The one-dimensional soft-Coulomb model of [He–He–H–H–H]³⁺

Four electrons on a continuous line repel by w(r) = 1/√(r² + 0.25), in atomic units. Fixed nuclei of charges 2, 2, 1, 1 and 1 at x = −4.25, −1.75, 0.75, 2.25 and 4.25 attract each with v(x) = −2/√((x + 4.25)² + 0.25) − 2/√((x + 1.75)² + 0.25) − 1/√((x − 0.75)² + 0.25) − 1/√((x − 2.25)² + 0.25) − 1/√((x − 4.25)² + 0.25). E is the lowest singlet, and E′ the lowest triplet. Nuclear repulsion is not included.

Bounds, including those on v and orbital energies, are rounded outwards (lower ones down, upper ones up). Gaps come from the printed numbers.

Cutting the line at ±9 with Neumann conditions can only lower E, and v ≥ −0.961 outside. With one, two, three or four electrons out there, their repulsion dropped and the rest bounded as below, the energy is at least −10.921 − 0.961 = −11.882, −7.942 − 2 × 0.961 = −9.864, −4.370 − 3 × 0.961 = −7.253 or −4 × 0.961 = −3.844. So a lower bound for |x| < 9 holds on the whole line, up to −11.882.

At the nuclei, v(−4.25) = −4 − 2/√6.5 − 1/√25.25 − 1/√42.5 − 1/√72.5 = −5.254, v(−1.75) = −2/√6.5 − 4 − 1/√6.5 − 1/√16.25 − 1/√36.25 = −5.591, v(0.75) = −2/√25.25 − 2/√6.5 − 2 − 1/√2.5 − 1/√12.5 = −4.098, v(2.25) = −2/√42.5 − 2/√16.25 − 1/√2.5 − 2 − 1/√4.25 = −3.920 and v(4.25) = −2/√72.5 − 2/√36.25 − 1/√12.5 − 1/√4.25 − 2 = −3.335. Inside the cuts, orbitals 1 to 5 have energies of at least −4.370, −3.963, −3.514, −2.969, −2.647. Dropping w gives E ≥ −2 × 4.370 − 2 × 3.963 = −16.666.

A preliminary trial state gives E ≤ −13.19. Bazley's inequality w ≥ P[P(w + c)⁻¹P]⁻¹P − c holds for any projection P and shift c > 0. If P keeps the orbital products with energy under the cutoff −13.19 + 6c, all others stay at or above −13.19, and a finite matrix gives the bound. Projected singly, the pairs in the orbitals (1,1,2,2), even or odd under exchange, would trade means for harmonic means:
pair | number | ⟨w⟩ | 1/⟨1/(w + 0.1)⟩ − 0.1
(1,1) even | 1 | 1.199 | 0.939
(1,2) odd | 3 | 0.632 − 0.169 ≈ 0.463 | 0.418
(1,2) even | 1 | 0.632 + 0.169 ≈ 0.801 | 0.571
(2,2) even | 1 | 1.167 | 0.823
First order is about −16.666 + 1.199 + 3 × 0.463 + 0.801 + 1.167 ≈ −12.110. The cutoff −12.59 keeps 125 singlets and gives −13.281. The best trial state's main configurations in the first eight orbitals have these uncertified weights.
orbitals | energy | in that matrix's lowest state | in the best trial state
(1,1,2,3) | −2 × 4.370 − 3.963 − 3.514 = −16.217 | 0.7399 | 0.7075
(1,1,2,4) | −2 × 4.370 − 3.963 − 2.969 = −15.672 | 0.1454 | 0.1401
(1,2,3,3) | −4.370 − 3.963 − 2 × 3.514 = −15.361 | 0.0222 | 0.0341
(1,2,3,4) | −4.370 − 3.963 − 3.514 − 2.969 = −14.816 | 0.0170 | 0.0221
(1,1,2,2) | −2 × 4.370 − 2 × 3.963 = −16.666 | 0.0164 | 0.0155
(1,2,3,5) | −4.370 − 3.963 − 3.514 − 2.647 = −14.494 | 0.0067 | 0.0107
(1,2,2,3) | −4.370 − 2 × 3.963 − 3.514 = −15.810 | 0.0091 | 0.0100
all others | – | 0.0433 | 0.0600

Rayleigh–Ritz with walls at ±9 gives upper bounds, and gaps are relative to w's effect, 3.45.
c | cutoff | Neumann states | lower | upper | gap | time
0.1 | −12.59 | 125 | −13.281 | −13.205 | 2.2% | 60 ms
0.3 | −11.39 | 307 | −13.254 | −13.215 | 1.1% | 0.11 s
0.7 | −8.99 | 1185 | −13.235 | −13.220 | 0.43% | 0.71 s
So −13.235 ≤ E ≤ −13.220. Removing electrons in turn (the least spin is lowest, by Lieb–Mattis) leaves [He–He–H–H–H]⁴⁺ in [−10.91994, −10.91901], costing 2.30006 to 2.31599, then [He–He–H–H–H]⁵⁺ in [−7.94126, −7.94124], costing 2.97775 to 2.97870, then [He–He–H–H–H]⁶⁺ in [−4.36910, −4.36909], costing 3.57214 to 3.57217.

The same method encloses the other state.
state | bound without w (inside the cuts) | main orbitals and weight | lower | upper | minus E
lowest triplet | −16.217 | (1,1,2,3), 74% | −13.227 | −13.212 | [−0.007, 0.023]

Moving the five nuclei gives:
spacings | nuclear repulsion | that plus E | E′ − E (≥ 0 by Lieb–Mattis)
1.5, 1.5, 0.5, 1 | 10.0286 | [−7.511, −7.492] | [0.404, 0.440]
2, 2, 1, 1.5 | 7.1298 | [−7.712, −7.693] | [0.073, 0.116]
2.5, 2.5, 1.5, 2 | 5.5218 | [−7.714, −7.698] | [0, 0.023]
3, 3, 2, 2.5 | 4.5070 | [−7.724, −7.681] | [0, 0.044]
4, 4, 3, 3.5 | 3.2977 | [−7.700, −7.648] | [0, 0.055]